Casimir bounds for a Heisenberg magnet in a field on the infinite union-jack lattice

Site i has spin sᵢ and spin vector Sᵢ (ħ = 1), for which its name also stands. Letters name the sites of a cell, subscripts give the cell's coordinates, and H is the sum of h over all translations. Enclose the ground-state energy per cell, e₀, for
  (a) h = a₀₀·b₀₀ + a₁₀·b₀₀ + a₀₁·b₀₀ + a₁₁·b₀₀ + a₀₀·a₁₀ + a₀₀·a₀₁ − 16(a₀₀ᶻ + b₀₀ᶻ), with all spins 5/2
  (b) h = a₀₀·b₀₀ + a₁₀·b₀₀ + a₀₁·b₀₀ + a₁₁·b₀₀ + 3a₀₀·a₁₀ + 3a₀₀·a₀₁ − 8(a₀₀ᶻ + b₀₀ᶻ), with spin 1/2 on site a; 3/2 on site b

(a) Giving each term its own lowest eigenvalue, e₀ ≥ −265/2. Larger blocks can do better, and the addition of angular momenta solves some of them. Translates of a term count as the same term.

Two groups of sites whose spins add up to p and q have, at total spin S, a scalar product of at least [S(S+1) − p(p+1) − q(q+1)]/2. When a block's field μ equals one of its allowed values of S, S(S+1)/2 − μS is least there. Allowing single bonds to take shares of the field, write h as the sum of the left sides in
  4(−b₀₀ᶻ) ≥ −10
  a₁₁·b₀₀ − 3(b₀₀ + a₁₁)ᶻ ≥ (12 − 2·(35/4))/2 − 9 = −47/4
  a₀₁·a₀₀ − (a₀₀ + a₀₁)ᶻ ≥ (2 − 2·(35/4))/2 − 1 = −35/4
  a₀₁·b₀₀ − 3(b₀₀ + a₀₁)ᶻ ≥ −47/4
  a₁₀·a₀₀ − (a₀₀ + a₁₀)ᶻ ≥ −35/4
  a₁₀·b₀₀ − 3(b₀₀ + a₁₀)ᶻ ≥ −47/4
  a₀₀·b₀₀ − 3(a₀₀ + b₀₀)ᶻ ≥ −47/4
The shared terms add up: −4 − 1·3 − 1·3 − 1·3 − 1·3 = −16 for b₀₀ᶻ; −1·3 − 1·2 − 1·3 − 1·2 − 1·3 − 1·3 = −16 for a₀₀ᶻ. So e₀ ≥ −149/2 = −74.5.

If the spins of two groups of sites add up to p ≥ q, the scalar product of their spin vectors is at least −q(p + 1). Allowing stars (a site with some of its neighbours), write h as the sum of the left sides in
  (3/4)[a₀₁·a₀₀ − 2(a₀₀ + a₀₁)ᶻ] ≥ (3/4)[(6 − 2·(35/4))/2 − 4] = −117/16
  (2/3)[a₀₁·b₀₀ − 3(b₀₀ + a₀₁)ᶻ] ≥ (2/3)[(12 − 2·(35/4))/2 − 9] = −47/6
  (3/4)[a₁₀·a₀₀ − 2(a₀₀ + a₁₀)ᶻ] ≥ −117/16
  (2/3)[a₁₀·b₀₀ − 3(b₀₀ + a₁₀)ᶻ] ≥ −47/6
  a₁₁·(b₀₀ + b₁₁) − (9/2)(b₀₀ + a₁₁ + b₁₁)ᶻ ≥ (99/4 − 35/4 − 30)/2 − 81/4 = −109/4
  (1/3)[a₁₁·(b₁₀ + b₀₁) − (9/2)(b₁₀ + b₀₁ + a₁₁)ᶻ] ≥ (1/3)[(99/4 − 35/4 − 30)/2 − 81/4] = −109/12
  (1/8)a₁₁·(a₁₀ + a₀₁ + a₂₁ + a₁₂) ≥ −(1/8)·(5/2)·11 = −55/16
Here 3/4 + (1/8)·2 = 1 for a₀₀·a₀₁, a₀₀·a₁₀; −(3/4)·4 − (2/3)·3 − (3/4)·4 − (2/3)·3 − 1·(9/2) − (1/3)·(9/2) = −16 for a₀₀ᶻ; 2/3 + 1/3 = 1 for a₀₁·b₀₀, a₁₀·b₀₀; −(2/3)·3 − (2/3)·3 − 1·9 − (1/3)·9 = −16 for b₀₀ᶻ. So e₀ ≥ −1121/16 = −70.0625.

Over all pairs of a group with total spin S, Σ Sᵢ·Sⱼ = [S(S+1) − Σ sᵢ(sᵢ+1)]/2. Allowing fully connected groups, write h as the sum of the left sides in
  8(−b₀₀ᶻ) ≥ −20
  (1/2)[a₀₀·b₀₀ + a₀₀·a₁₀ + b₀₀·a₁₀ − (9/2)(a₀₀ + b₀₀ + a₁₀)ᶻ] ≥ (1/2)[(99/4 − 3·(35/4))/2 − 81/4] = −21/2
  (1/2)[a₀₀·b₀₀ + a₀₀·a₀₁ + b₀₀·a₀₁ − (7/2)(a₀₀ + b₀₀ + a₀₁)ᶻ] ≥ (1/2)[(63/4 − 3·(35/4))/2 − 49/4] = −35/4
  (1/2)[b₀₀·a₁₀ + b₀₀·a₁₁ + a₁₀·a₁₁ − (7/2)(b₀₀ + a₁₀ + a₁₁)ᶻ] ≥ −35/4
  (1/2)[b₀₀·a₀₁ + b₀₀·a₁₁ + a₀₁·a₁₁ − (9/2)(b₀₀ + a₀₁ + a₁₁)ᶻ] ≥ −21/2
Here −8 − (1/2)·(9/2) − (1/2)·(7/2) − (1/2)·(7/2) − (1/2)·(9/2) = −16 for b₀₀ᶻ; 1/2 + 1/2 = 1 for a₀₀·b₀₀, a₀₀·a₁₀, a₁₀·b₀₀, a₀₀·a₀₁, a₀₁·b₀₀, a₁₁·b₀₀; −(1/2)·9 − (1/2)·7 − (1/2)·7 − (1/2)·9 = −16 for a₀₀ᶻ. So e₀ ≥ −117/2 = −58.5. Allowing bipartite blocks (two groups with every bond between them) gains nothing.

For an upper bound, take the state, repeated under the translations (x, y) with x + y even, with
  a₀₀ᶻ = b₀₀ᶻ = b₁₀ᶻ = 5/2, a₁₀ᶻ = −5/2
A bond between separate factors of the state gives ⟨Sᵢᶻ⟩⟨Sⱼᶻ⟩. Two cells give e₀ ≤ [(5/2)·(5/2) + (5/2)·(−5/2) + (5/2)·(−5/2) + (5/2)·(5/2) + (5/2)·(−5/2) + (5/2)·(−5/2) + (−5/2)·(5/2) + (5/2)·(5/2) + (5/2)·(5/2) + (5/2)·(−5/2) + (−5/2)·(5/2) + (−5/2)·(5/2) − 16·5]/2 = −105/2 = −52.5.

Hence −58.5 ≤ e₀ ≤ −52.5, a gap of 11% of the trial energy's depth below the spectrum's mean (at 0).

(b) Term by term, e₀ ≥ −51/2.

Allowing single bonds to take shares of the field, write h as the sum of the left sides in
  a₁₁·b₀₀ − 2(b₀₀ + a₁₁)ᶻ ≥ (6 − 3/4 − 15/4)/2 − 4 = −13/4
  3a₀₁·a₀₀ ≥ −3·(1/2)·(3/2) = −9/4
  a₀₁·b₀₀ − 2(b₀₀ + a₀₁)ᶻ ≥ −13/4
  3a₁₀·a₀₀ ≥ −9/4
  a₁₀·b₀₀ − 2(b₀₀ + a₁₀)ᶻ ≥ −13/4
  a₀₀·b₀₀ − 2(a₀₀ + b₀₀)ᶻ ≥ −13/4
Here −1·2 − 1·2 − 1·2 − 1·2 = −8 for a₀₀ᶻ, b₀₀ᶻ. So e₀ ≥ −35/2 = −17.5.

Allowing stars, write h as the sum of the left sides in
  a₁₁·b₀₀ − 2(b₀₀ + a₁₁)ᶻ ≥ −13/4
  a₀₁·b₀₀ − 2(b₀₀ + a₀₁)ᶻ ≥ −13/4
  a₁₀·b₀₀ − 2(b₀₀ + a₁₀)ᶻ ≥ −13/4
  a₀₀·b₀₀ − 2(a₀₀ + b₀₀)ᶻ ≥ −13/4
  (3/2)a₁₁·(a₁₀ + a₀₁ + a₂₁ + a₁₂) ≥ −(3/2)·(1/2)·3 = −9/4
Here −1·2 − 1·2 − 1·2 − 1·2 = −8 for a₀₀ᶻ, b₀₀ᶻ; (3/2)·2 = 3 for a₀₀·a₀₁, a₀₀·a₁₀. So e₀ ≥ −61/4 = −15.25.

Allowing fully connected groups, write h as the sum of the left sides in
  (4/25)[a₁₁·(b₀₀ + b₀₁ + b₁₁) − 5(b₀₀ + b₀₁ + a₁₁ + b₁₁)ᶻ] ≥ (4/25)[(30 − 3/4 − 99/4)/2 − 25] = −91/25
  (4/25)[a₁₁·(b₁₀ + b₀₁ + b₁₁) − 5(b₁₀ + b₀₁ + a₁₁ + b₁₁)ᶻ] ≥ −91/25
  (28/25)a₁₁·(a₁₀ + a₀₁ + a₂₁ + a₁₂) ≥ −(28/25)·(1/2)·3 = −42/25
  (3/10)[a₀₀·b₀₀ + a₀₀·a₁₀ + b₀₀·a₁₀ − (5/2)(a₀₀ + b₀₀ + a₁₀)ᶻ] ≥ (3/10)[(35/4 − 2·(3/4) − 15/4)/2 − 25/4] = −27/20
  (19/50)[a₀₀·b₀₀ + a₀₀·a₀₁ + b₀₀·a₀₁ − (5/2)(a₀₀ + b₀₀ + a₀₁)ᶻ] ≥ (19/50)[(35/4 − 2·(3/4) − 15/4)/2 − 25/4] = −171/100
  (19/50)[b₀₀·a₁₀ + b₀₀·a₁₁ + a₁₀·a₁₁ − (3/2)(b₀₀ + a₁₀ + a₁₁)ᶻ] ≥ (19/50)[(15/4 − 15/4 − 2·(3/4))/2 − 9/4] = −57/50
  (11/50)[b₀₀·a₀₁ + b₀₀·a₁₁ + a₀₁·a₁₁ − (3/2)(b₀₀ + a₀₁ + a₁₁)ᶻ] ≥ (11/50)[(15/4 − 15/4 − 2·(3/4))/2 − 9/4] = −33/50
  (6/25)[b₀₀·a₀₁ + b₀₀·a₁₁ + a₀₁·a₁₁ − (5/2)(b₀₀ + a₀₁ + a₁₁)ᶻ] ≥ (6/25)[(35/4 − 15/4 − 2·(3/4))/2 − 25/4] = −27/25
Here 4/25 + 19/50 + 11/50 + 6/25 = 1 for a₁₁·b₀₀, a₀₁·b₀₀; 4/25 + 4/25 + 3/10 + 19/50 = 1 for a₁₀·b₀₀, a₀₀·b₀₀; −(4/25)·5 − (4/25)·5 − (3/10)·5 − (19/50)·5 − (19/50)·3 − (11/50)·3 − (6/25)·5 = −8 for a₀₀ᶻ; −(4/25)·15 − (4/25)·15 − (3/10)·(5/2) − (19/50)·(5/2) − (19/50)·(3/2) − (11/50)·(3/2) − (6/25)·(5/2) = −8 for b₀₀ᶻ; (28/25)·2 + 19/50 + 19/50 = 3 for a₀₀·a₀₁; (28/25)·2 + 3/10 + 11/50 + 6/25 = 3 for a₀₀·a₁₀. So e₀ ≥ −149/10 = −14.9. Allowing bipartite blocks gains nothing.

For an upper bound, take the state, repeated under the translations (x, y) with x + y even, with
  a₀₀ᶻ = −1/2, a₁₀ᶻ = 1/2, b₀₀ᶻ = b₁₀ᶻ = 3/2
Two cells give e₀ ≤ [(−1/2)·(3/2) + (3/2)·(1/2) + (3/2)·(1/2) + (3/2)·(−1/2) + 3·(−1/2)·(1/2) + 3·(−1/2)·(1/2) + (1/2)·(3/2) + (3/2)·(−1/2) + (3/2)·(−1/2) + (3/2)·(1/2) + 3·(1/2)·(−1/2) + 3·(1/2)·(−1/2) − 8·3]/2 = −27/2 = −13.5.

Hence −14.9 ≤ e₀ ≤ −13.5, a gap of 10% of the trial energy's depth below the spectrum's mean (at 0).